Temple's inequality for a three-term power-law potential in two dimensions

(a) A particle in two dimensions has H = −∇² + V with V = r/5 − 2/r + 1/r² (ħ²/2m = 1). E₀ is its lowest energy. Enclose E₀ from the mean and variance of H in simple states, with a proved bound on the next level.
(b) A particle in two dimensions has H = −∇² + V with V = r/5 − 2/r + 3/r² (ħ²/2m = 1). E₀ is its lowest energy with angular momentum ℓ = 1. The rest is as in (a).

Bounds are rounded outwards (lower ones down, upper ones up), ρ is rounded down, and energy variances are rounded up. Gaps and percentages come from the rounded numbers as printed.

(a) The ground state has no node, so work among radial states. Here ∇²ψ = ψ″ + ψ′/r, with weight r.

Let E₁ be the next level in this sector. The Kratzer potential V₀ = 1/r² − 9/(2r) has levels eₙ = −81/(4(2n + 3)²). Since
  r(V − V₀ − 7/5) = r²/5 − 7r/5 + 5/2 = (1/5)(r − 7/2)² + 1/20 ≥ 0
min–max gives E₁ ≥ −81/100 + 7/5 = 59/100.

If E₁ ≥ ρ, then (H − E₀)(H − ρ) ≥ 0, so a state of mean energy η < ρ and variance σ² gives Temple's bounds η − σ²/(ρ − η) ≤ E₀ ≤ η. Take ρ = 7/12.

For ψ = φ = r e^(−4r/5), (H + 16/25)ψ = (r/5 + 2/(5r))φ. Averaging over the normalized φ², ⟨rⁿ⁺¹⟩/⟨rⁿ⟩ = 5(n + 4)/8, so ⟨1/r²⟩ = 32/75, ⟨1/r⟩ = 8/15, ⟨r⟩ = 5/2 and ⟨r²⟩ = 125/16. Then
  (ψ, (H + 16/25)ψ) = ⟨r/5 + 2/(5r)⟩ = 1/2 + 16/75 = 107/150
  ‖(H + 16/25)ψ‖² = ⟨r²/25 + 4/25 + 4/(25r²)⟩ = 5/16 + 4/25 + 128/1875 = 16223/30000
so η = −16/25 + 107/150 = 11/150 and σ² = 16223/30000 − (107/150)² < 0.032. Thus E₀ ≥ 11/150 − 0.032/(7/12 − 11/150) = 9/850 > 0.0105.

For ψ = (1 + 3r/5)φ with φ = r e^(−6r/5), Hψ = (3r²/25 − 83r/125 + 24/25 − 1/(5r))φ. Averaging over the normalized φ², ⟨rⁿ⁺¹⟩/⟨rⁿ⟩ = 5(n + 4)/12, so ⟨1/r²⟩ = 24/25, ⟨1/r⟩ = 4/5, ⟨r⟩ = 5/3, ⟨r²⟩ = 125/36, ⟨r³⟩ = 625/72 and ⟨r⁴⟩ = 21875/864. Then
  ‖ψ‖² = ⟨9r²/25 + 6r/5 + 1⟩ = 5/4 + 2 + 1 = 17/4
  (ψ, Hψ) = ⟨9r³/125 − 174r²/625 − 11r/125 + 21/25 − 1/(5r)⟩ = 5/8 − 29/30 − 11/75 + 21/25 − 4/25 = 23/120
  ‖Hψ‖² = ⟨9r⁴/625 − 498r³/3125 + 10489r²/15625 − 4134r/3125 + 742/625 − 48/(125r) + 1/(25r²)⟩ = 35/96 − 83/60 + 10489/4500 − 1378/625 + 742/625 − 192/625 + 24/625 = 4633/180000
so η = (23/120)/(17/4) = 23/510 and σ² = (4633/180000)/(17/4) − (23/510)² < 0.00403. Thus E₀ ≥ 23/510 − 0.00403/(7/12 − 23/510) > 0.0376.

So 0.0376 ≤ E₀ ≤ 0.0451, a gap of 0.88% of the zero-point energy (0.852). Numerically (uncertified) E₀ ≈ 0.04339. On the same scale the lower bounds 0.0105 and 0.0376 miss it by 3.9% and 0.68%, and the upper bounds 0.0734 and 0.0451 by 3.5% and 0.20%. By Eckart's inequality the last state has a squared overlap of at least (ρ − η)/(ρ − E₀) ≥ (183/340)/(7/12 − 0.0376) ≥ 0.986 with the true one.

(b) Writing ψ = re^(iθ)f(r) makes f a radial function in 4 dimensions, with ∇²f = f″ + 3f′/r and weight r³.

The Kratzer potential V₀ = 3/r² − 5/r has levels eₙ = −25/(2n + 5)². Since
  r(V − V₀ − 48/31) = r²/5 − 48r/31 + 3 = (1/5)(r − 120/31)² + 3/961 ≥ 0
min–max gives E₁ ≥ −25/49 + 48/31 = 1577/1519.

Take ρ = 31/30.

For f = φ = r e^(−4r/5), (H + 16/25)f = (r/5 + 2/r)φ. Averaging over the normalized φ², ⟨rⁿ⁺¹⟩/⟨rⁿ⟩ = 5(n + 6)/8, so ⟨1/r²⟩ = 16/125, ⟨1/r⟩ = 8/25, ⟨r⟩ = 15/4 and ⟨r²⟩ = 525/32. Then
  (f, (H + 16/25)f) = ⟨r/5 + 2/r⟩ = 3/4 + 16/25 = 139/100
  ‖(H + 16/25)f‖² = ⟨r²/25 + 4/5 + 4/r²⟩ = 21/32 + 4/5 + 64/125 = 7873/4000
so η = −16/25 + 139/100 = 3/4 and σ² = 7873/4000 − (139/100)² = 723/20000. Thus E₀ ≥ 3/4 − (723/20000)/(31/30 − 3/4) = 10581/17000 > 0.6224.

For f = (1 + 2r/3)φ with φ = r e^(−r), (H − 1)f = (2r²/15 − 17r/15 + 4/3 − 1/(3r))φ. Averaging over the normalized φ², ⟨rⁿ⁺¹⟩/⟨rⁿ⟩ = (n + 6)/2, so ⟨1/r²⟩ = 1/5, ⟨1/r⟩ = 2/5, ⟨r⟩ = 3, ⟨r²⟩ = 21/2, ⟨r³⟩ = 42 and ⟨r⁴⟩ = 189. Then
  ‖f‖² = ⟨4r²/9 + 4r/3 + 1⟩ = 14/3 + 4 + 1 = 29/3
  (f, (H − 1)f) = ⟨4r³/45 − 28r²/45 − 11r/45 + 10/9 − 1/(3r)⟩ = 56/15 − 98/15 − 11/15 + 10/9 − 2/15 = −23/9
  ‖(H − 1)f‖² = ⟨4r⁴/225 − 68r³/225 + 41r²/25 − 28r/9 + 38/15 − 8/(9r) + 1/(9r²)⟩ = 84/25 − 952/75 + 861/50 − 28/3 + 38/15 − 16/45 + 1/45 = 113/150
so η = 1 + (−23/9)/(29/3) = 64/87 and σ² = (113/150)/(29/3) − (23/87)² < 0.00805. Thus E₀ ≥ 64/87 − 0.00805/(31/30 − 64/87) > 0.7085.

So 0.7085 ≤ E₀ ≤ 0.7357, a gap of 4.7% of the height above the bottom of the well (0.580). Numerically (uncertified) E₀ ≈ 0.72754. On the same scale the lower bounds 0.6224 and 0.7085 miss it by 18% and 3.3%, and the upper bounds 0.7500 and 0.7357 by 3.9% and 1.4%. By Eckart's inequality the last state has a squared overlap of at least (ρ − η)/(ρ − E₀) ≥ (259/870)/(31/30 − 0.7085) ≥ 0.916 with the true one.